Be₂He⁹⁺ as an unsymmetric line: a two-sided bound from Temple's inequality, with the next level bounded by Sturmians

An electron moves around these fixed nuclei, with positions (x, y, z) in bohr:
  1: charge 2 at (0, 0, 0.053)
  2: charge 4 at (0, 0, 0.333)
  3: charge 4 at (0, 0, −0.339)
E is the ground-state energy. In atomic units, without the constant repulsion between the nuclei, H = −∇²/2 + V, where V is the sum over the nuclei of −(charge)/(distance from the nucleus). Write Δ for ∇².
A variational calculation with many Gaussians gives E ≈ −22.229 (computed). It guides the search, but the proof does not rely on it. The task is to bound E from both sides, without a basis set. Proved bounds are rounded outwards at each step, and the window comes from the printed bounds.

Let E₁ be the next level among states that are even in x and y, as the lowest one is. On these states (H − E)(H − E₁) ≥ 0, as no level lies between. For a trial state with mean ⟨H⟩ < E₁ and variance σ² = ⟨H²⟩ − ⟨H⟩², that gives
  ⟨H⟩ − σ²/(E₁ − ⟨H⟩) ≤ E ≤ ⟨H⟩ (Temple's inequality).
E₁ may be replaced by a proved lower bound that is still above ⟨H⟩, but not by a variational estimate, which is too high. So first bound E₁ from below.

Let T = (k² − ∇²)/2. By the Birman–Schwinger principle, H has as many levels below −k²/2 as −kT⁻¹V has eigenvalues above k. For one nucleus of charge Z, that operator's eigenvalues are Z/n, and its eigenfunctions are the Sturmians of shell n, which are hydrogen-like orbitals that all have the exponent k. Keep the shells n ≤ N on each nucleus, and raise its other eigenvalues to Z/(N + 1). In the inner product ⟨f|T|g⟩, that gives
  −kT⁻¹V ≤ C + F,
where the number C is the sum of Z/(N + 1) over the nuclei, and F is the sum of Z(1/n − 1/(N + 1)) times the projection on each shell that is kept. F has finite rank, so its eigenvalues are those of a small matrix of the Sturmians' overlaps. These are polynomials times exponentials, such as (1 + kR) exp(−kR) for two 1s Sturmians a distance R apart. If C plus F's second largest eigenvalue on these states is at most k, then E₁ ≥ −k²/2. Each step tries one more shell on each group of nuclei, up to N = 3, and keeps the best if it gains enough. Here are the smallest such k, rounded up, as shells are added, where N is listed for the groups of nuclei {1}, {2} and {3}:
  N | size of the matrix | C | k | F's two largest eigenvalues | −k²/2, rounded down
  1, 1, 1 | 3 | 5.000 | 6.91 | 2.435, 1.902 | −23.88
  2, 1, 1 | 5 | 4.667 | 6.74 | 2.694, 2.073 | −22.72
  1, 2, 1 | 5 | 4.333 | 6.41 | 3.087, 2.072 | −20.55 (kept)
  1, 1, 2 | 5 | 4.333 | 6.56 | 2.937, 2.219 | −21.52
  2, 2, 1 | 7 | 4.000 | 6.27 | 3.374, 2.269 | −19.66
  1, 3, 1 | 9 | 4.000 | 6.27 | 3.432, 2.264 | −19.66
  1, 2, 2 | 7 | 3.667 | 6.2 | 3.424, 2.529 | −19.22 (kept)
  2, 2, 2 | 9 | 3.333 | 6.06 | 3.735, 2.718 | −18.37
  1, 3, 2 | 11 | 3.333 | 6.05 | 3.768, 2.712 | −18.31 (kept)
  1, 2, 3 | 11 | 3.333 | 6.1 | 3.721, 2.765 | −18.61
  2, 3, 2 | 13 | 3.000 | 5.93 | 4.086, 2.924 | −17.59 (kept)
  1, 3, 3 | 15 | 3.000 | 5.95 | 4.065, 2.945 | −17.71
  3, 3, 2 | 17 | 2.833 | 5.89 | 4.257, 3.047 | −17.35
  2, 3, 3 | 17 | 2.667 | 5.83 | 4.395, 3.160 | −17.00 (kept)
One more step, not shown, raises the bound by less than 5% of its distance from the computed E, so it is not kept. At k = 5.83, the condition was verified in interval arithmetic, which proves E₁ ≥ −17.

Terms that are alike share a coefficient, and are written as sums:
  Σ is over all the nuclei
  Σ_A is over nucleus 1
  Σ_B is over nucleus 2
  Σ_C is over nucleus 3
  Σ_K is over the pair (1, 2), 0.28 apart
  Σ_L is over the pair (1, 3), 0.39 apart
  Σ_M is over the pair (2, 3), 0.67 apart
  Σ_T is over the triple (1, 2, 3)
Inside a sum, a, b and d are the electron's distances from the first, second and third nucleus. So |∇a| = 1 and Δa = 2/a, and c = ∇a·∇b is the cosine of the angle between the directions to the two nuclei. Also r² = x² + y² + z².

Now take ψ = P, with P a combination of Slater-like functions, so that Hψ = VP − ΔP/2. The variance is the mean square of Hψ/ψ − ⟨H⟩, the deviation of the local energy. The tables of regions show where that is large, but do not steer the search. Each round scans a fixed list of functions, with exponents and constants sized from the variational calculation, skipping any that are nearly combinations of those in use. Of the candidates that do not raise ⟨H⟩ too far, it keeps the one that gives the least σ². The others shown are sampled afterwards, favouring a low σ² or ⟨H⟩ but leaving out near-ties with the one kept. These rounds are only computed, and the last state is then treated rigorously.

Using the computed E, draw an exponent at random near 0.9√(−2E), and round it. Start with equal orbitals on all the nuclei, P = Σ(exp(−6a)).
Then ⟨H⟩ ≈ −21.8 and σ² ≈ 84. Temple's correction is about 84/4.8 ≈ 18.

Round 1. The variance comes from these regions:
  region | probability | share of σ² | mean deviation there
  within 0.1 of nucleus 1 | 4% | 67% | 22
  within 0.1 of nucleus 2 | 4% | 7% | 6
  within 0.1 of nucleus 3 | 3% | 15% | 14
  in between | 84% | 11% | −1.8
  over 0.5 from every nucleus | 5% | under 0.5% | −0.9
Some of the candidates have these Laplacians:
  f = Σ_A(a² exp(−10a)), Δf = Σ_A((6 − 60a + 100a²) exp(−10a)).
  f = Σ_K(exp(−3a − 3b)/(a + b)), Δf = Σ_K((−6/(a(a + b)) − 6/(b(a + b)) + 18(1 + c)/(a + b) − 2/(a(a + b)²) − 2/(b(a + b)²) + 12(1 + c)/(a + b)² + 4(1 + c)/(a + b)³) exp(−3a − 3b)).
  f = Σ_M(exp(−3a − 3b)), Δf = Σ_M((−6/a − 6/b + 18 + 18c) exp(−3a − 3b)).
  f = Σ_C(a² exp(−10a)), Δf = Σ_C((6 − 60a + 100a²) exp(−10a)).
  f = Σ_B(a² exp(−20a)), Δf = Σ_B((6 − 120a + 400a²) exp(−20a)).
With the coefficients that minimize σ² for each of the 90 candidates, the results include:
  function | its coefficient | ⟨H⟩ | σ²
  Σ_A(a² exp(−10a)) | 42 | −22.145 | 17.0
  Σ_K(exp(−3a − 3b)/(a + b)) | −0.15 | −21.744 | 70.8
  Σ_T((a + b + d) exp(−2a − 2b − 2d)) | 4.1 | −21.842 | 14.0
  Σ_M(exp(−3a − 3b)) | 9.8 | −22.128 | 1.67
  Σ_C(a² exp(−10a)) | 27 | −21.659 | 54.3
  Σ_B(a² exp(−20a)) | 39 | −21.785 | 76.8
Keep Σ_M(exp(−3a − 3b)). Rounded, P = Σ(exp(−6a)) + 10 Σ_M(exp(−3a − 3b)).
Then ⟨H⟩ ≈ −22.13 and σ² ≈ 1.7. Temple's correction is about 1.7/5.1 ≈ 0.33.

Round 2. The variance comes from these regions:
  region | probability | share of σ² | mean deviation there
  within 0.1 of nucleus 1 | 3% | 11% | within ±0.05
  within 0.1 of nucleus 2 | 2% | 21% | −3.7
  within 0.1 of nucleus 3 | 2% | 2% | 0.3
  in between | 86% | 62% | within ±0.05
  over 0.5 from every nucleus | 7% | 4% | 0.9
Some of the candidates have these Laplacians:
  f = Σ_L(a exp(−6b)), Δf = Σ_L((2/a − 12a/b + 36a − 12c) exp(−6b)).
  f = Σ_K(exp(−1.2a − 4.8b)), Δf = Σ_K((−2.4/a − 9.6/b + 1.44(17 + 8c)) exp(−1.2a − 4.8b)).
  f = Σ_M((b² − a²) exp(−20b)), Δf = Σ_M((40a²/b − 120b − 400a² + 80ac + 400b²) exp(−20b)).
  f = Σ_M(exp(−4.8a − 1.2b)), Δf = Σ_M((−9.6/a − 2.4/b + 1.44(17 + 8c)) exp(−4.8a − 1.2b)).
  f = Σ_K(b² exp(−6a)), Δf = Σ_K((6 − 12b²/a + 36b² − 24bc) exp(−6a)).
With the coefficients that minimize σ² for each of the 89 candidates, the results include:
  function | its coefficient | ⟨H⟩ | σ²
  Σ_L(a exp(−6b)) | 0.27 | −22.117 | 1.61
  Σ_K(exp(−1.2a − 4.8b)) | 1.2 | −22.215 | 0.551
  Σ_M((b² − a²) exp(−20b)) | no gain (meaning under about 1%)
  Σ_M(exp(−4.8a − 1.2b)) | 1.7 | −22.208 | 0.727
  Σ_K(b² exp(−6a)) | −1.5 | −22.168 | 1.20
Keep Σ_K(exp(−1.2a − 4.8b)). Rounded, P = Σ(exp(−6a)) + 10 Σ_M(exp(−3a − 3b)) + 1.2 Σ_K(exp(−1.2a − 4.8b)).
Then ⟨H⟩ ≈ −22.21 and σ² ≈ 0.55. Temple's correction is about 0.55/5.2 ≈ 0.11.

Round 3. The variance comes from these regions:
  region | probability | share of σ² | mean deviation there
  within 0.1 of nucleus 1 | 3% | 14% | −1.0
  within 0.1 of nucleus 2 | 3% | 20% | 0.5
  within 0.1 of nucleus 3 | 2% | 4% | −0.5
  in between | 85% | 52% | within ±0.05
  over 0.5 from every nucleus | 7% | 10% | 0.9
Some of the candidates have these Laplacians:
  f = Σ_K(ab exp(−5a − 5b)), Δf = Σ_K((2a/b + 2b/a − 10a(2 + c) − 10b(2 + c) + 2c + 50ab(1 + c)) exp(−5a − 5b)).
  f = Σ_K(ab exp(−10a − 10b)), Δf = Σ_K((2a/b + 2b/a − 20a(2 + c) − 20b(2 + c) + 2c + 200ab(1 + c)) exp(−10a − 10b)).
  f = Σ_K((a + b) exp(−3a − 3b)), Δf = Σ_K((2/a + 2/b − 24 − 6a/b − 6b/a + 18a + 18b − 12c + 18ac + 18bc) exp(−3a − 3b)).
  f = Σ_B(exp(−10a)), Δf = Σ_B((100 − 20/a) exp(−10a)).
With the coefficients that minimize σ² for each of the 88 candidates, the results include:
  function | its coefficient | ⟨H⟩ | σ²
  Σ_K(ab exp(−5a − 5b)) | 11 | −22.221 | 0.285
  Σ_K(ab exp(−10a − 10b)) | 46 | −22.222 | 0.259
  Σ_K((a + b) exp(−3a − 3b)) | 0.27 | −22.215 | 0.531
  Σ_B(exp(−10a)) | −0.17 | −22.220 | 0.350
Keep Σ_K(ab exp(−10a − 10b)). Rounded, P = Σ(exp(−6a)) + 8.6 Σ_M(exp(−3a − 3b)) + 1.2 Σ_K(exp(−1.2a − 4.8b)) + 50 Σ_K(ab exp(−10a − 10b)).
Then ⟨H⟩ ≈ −22.223 and σ² ≈ 0.26. Temple's correction is about 0.26/5.2 ≈ 0.050.

Round 4. The variance comes from these regions:
  region | probability | share of σ² | mean deviation there
  within 0.1 of nucleus 1 | 3% | 4% | −0.2
  within 0.1 of nucleus 2 | 4% | 10% | 0.6
  within 0.1 of nucleus 3 | 2% | 12% | 0.2
  in between | 85% | 58% | −0.08
  over 0.5 from every nucleus | 6% | 16% | 0.8
Some of the candidates have these Laplacians:
  f = Σ_A(a exp(−6a)), Δf = Σ_A((2/a − 24 + 36a) exp(−6a)).
  f = Σ_M(exp(−3a − 3b)/(a + b)), Δf = Σ_M((−6/(a(a + b)) − 6/(b(a + b)) + 18(1 + c)/(a + b) − 2/(a(a + b)²) − 2/(b(a + b)²) + 12(1 + c)/(a + b)² + 4(1 + c)/(a + b)³) exp(−3a − 3b)).
With the coefficients that minimize σ² for each of the 86 candidates, the results include:
  function | its coefficient | ⟨H⟩ | σ²
  Σ_A(a exp(−6a)) | 0.20 | −22.2219 | 0.256
  Σ_M(exp(−3a − 3b)/(a + b)) | −0.32 | −22.2217 | 0.238
  Σ_K(ab exp(−5a − 5b)) | 6.8 | −22.2241 | 0.193
Keep Σ_K(ab exp(−5a − 5b)). Rounded, P = Σ(exp(−6a)) + 7.7 Σ_M(exp(−3a − 3b)) + 1.3 Σ_K(exp(−1.2a − 4.8b)) + 30 Σ_K(ab exp(−10a − 10b)) + 7 Σ_K(ab exp(−5a − 5b)).
Then ⟨H⟩ ≈ −22.224 and σ² ≈ 0.19. Temple's correction is about 0.19/5.2 ≈ 0.037.

Round 5. The variance comes from these regions:
  region | probability | share of σ² | mean deviation there
  within 0.1 of nucleus 1 | 3% | 10% | −0.6
  within 0.1 of nucleus 2 | 4% | 5% | 0.3
  within 0.1 of nucleus 3 | 2% | 24% | 0.4
  in between | 85% | 45% | −0.05
  over 0.5 from every nucleus | 6% | 16% | 0.7
Some of the candidates have these Laplacians:
  f = Σ_L(ab exp(−10a − 10b)), Δf = Σ_L((2a/b + 2b/a − 20a(2 + c) − 20b(2 + c) + 2c + 200ab(1 + c)) exp(−10a − 10b)).
  f = Σ_B(a³ exp(−6a)), Δf = Σ_B((12a − 48a² + 36a³) exp(−6a)).
  f = Σ_A(exp(−6a)/(0.3 + a)), Δf = Σ_A((−12/(a(0.3 + a)) + 36/(0.3 + a) − 2/(a(0.3 + a)²) + 12/(0.3 + a)² + 2/(0.3 + a)³) exp(−6a)).
  f = Σ_K(ab exp(−3a − 3b)), Δf = Σ_K((2a/b + 2b/a − 6a(2 + c) − 6b(2 + c) + 2c + 18ab(1 + c)) exp(−3a − 3b)).
  f = Σ_L(ab exp(−5a − 5b)), Δf = Σ_L((2a/b + 2b/a − 10a(2 + c) − 10b(2 + c) + 2c + 50ab(1 + c)) exp(−5a − 5b)).
With the coefficients that minimize σ² for each of the 85 candidates, the results include:
  function | its coefficient | ⟨H⟩ | σ²
  Σ_L(ab exp(−10a − 10b)) | 54 | −22.2257 | 0.0959
  Σ_B(a³ exp(−6a)) | −1.2 | −22.2262 | 0.163
  Σ_A(exp(−6a)/(0.3 + a)) | no gain
  Σ_K(ab exp(−3a − 3b)) | −1.1 | −22.2264 | 0.157
  Σ_L(ab exp(−5a − 5b)) | 8.7 | −22.2260 | 0.102
Keep Σ_L(ab exp(−10a − 10b)). Rounded, P = Σ(exp(−6a)) + 6.7 Σ_M(exp(−3a − 3b)) + 1.2 Σ_K(exp(−1.2a − 4.8b)) + 20 Σ_K(ab exp(−10a − 10b)) + 9 Σ_K(ab exp(−5a − 5b)) + 54 Σ_L(ab exp(−10a − 10b)).
Then ⟨H⟩ ≈ −22.226 and σ² ≈ 0.099. Temple's correction is about 0.099/5.2 ≈ 0.019.

Round 6. The variance comes from these regions:
  region | probability | share of σ² | mean deviation there
  within 0.1 of nucleus 1 | 3% | 4% | −0.12
  within 0.1 of nucleus 2 | 4% | 4% | 0.21
  within 0.1 of nucleus 3 | 2% | 10% | 0.4
  in between | 85% | 59% | −0.05
  over 0.5 from every nucleus | 6% | 23% | 0.6
Some of the candidates have these Laplacians:
  f = Σ_B(a exp(−20a)), Δf = Σ_B((2/a − 80 + 400a) exp(−20a)).
  f = Σ_L(b² exp(−6a)), Δf = Σ_L((6 − 12b²/a + 36b² − 24bc) exp(−6a)).
  f = z exp(−6√(0.3 + r²))/(0.3 + r²), Δf = (−30z/((0.3 + r²)√(0.3 + r²)) − 10z/(0.3 + r²)² + 36r²z/(0.3 + r²)² + 30r²z/((0.3 + r²)²√(0.3 + r²)) + 8r²z/(0.3 + r²)³) exp(−6√(0.3 + r²)).
With the coefficients that minimize σ² for each of the 84 candidates, the results include:
  function | its coefficient | ⟨H⟩ | σ²
  Σ_B(a exp(−20a)) | −0.094 | −22.2257 | 0.0948
  Σ_L(ab exp(−5a − 5b)) | 6.3 | −22.2271 | 0.0522
  Σ_B(a² exp(−20a)) | no gain
  Σ_B(a³ exp(−6a)) | −0.88 | −22.2272 | 0.0770
  Σ_L(b² exp(−6a)) | no gain
  z exp(−6√(0.3 + r²))/(0.3 + r²) | −1.6 | −22.2269 | 0.0753
Keep Σ_L(ab exp(−5a − 5b)). Rounded, P = Σ(exp(−6a)) + 5.7 Σ_M(exp(−3a − 3b)) + 1.1 Σ_K(exp(−1.2a − 4.8b)) + 26 Σ_K(ab exp(−10a − 10b)) + 9 Σ_K(ab exp(−5a − 5b)) + 40 Σ_L(ab exp(−10a − 10b)) + 6 Σ_L(ab exp(−5a − 5b)).
Then ⟨H⟩ ≈ −22.227 and σ² ≈ 0.053. Temple's correction is about 0.053/5.2 ≈ 0.010.
One more round still finds a gain, but only six rounds were planned, so stop here.

For the last state kept, integration with interval arithmetic on boxes, with separate bounds at the nuclei and far away, gives −22.2275 ≤ ⟨H⟩ ≤ −22.2265 and σ² ≤ 0.0530. Temple's correction is at most 0.0530/5.22 ≤ 0.0102, which proves −22.2377 ≤ E ≤ −22.2265, a window of 0.011.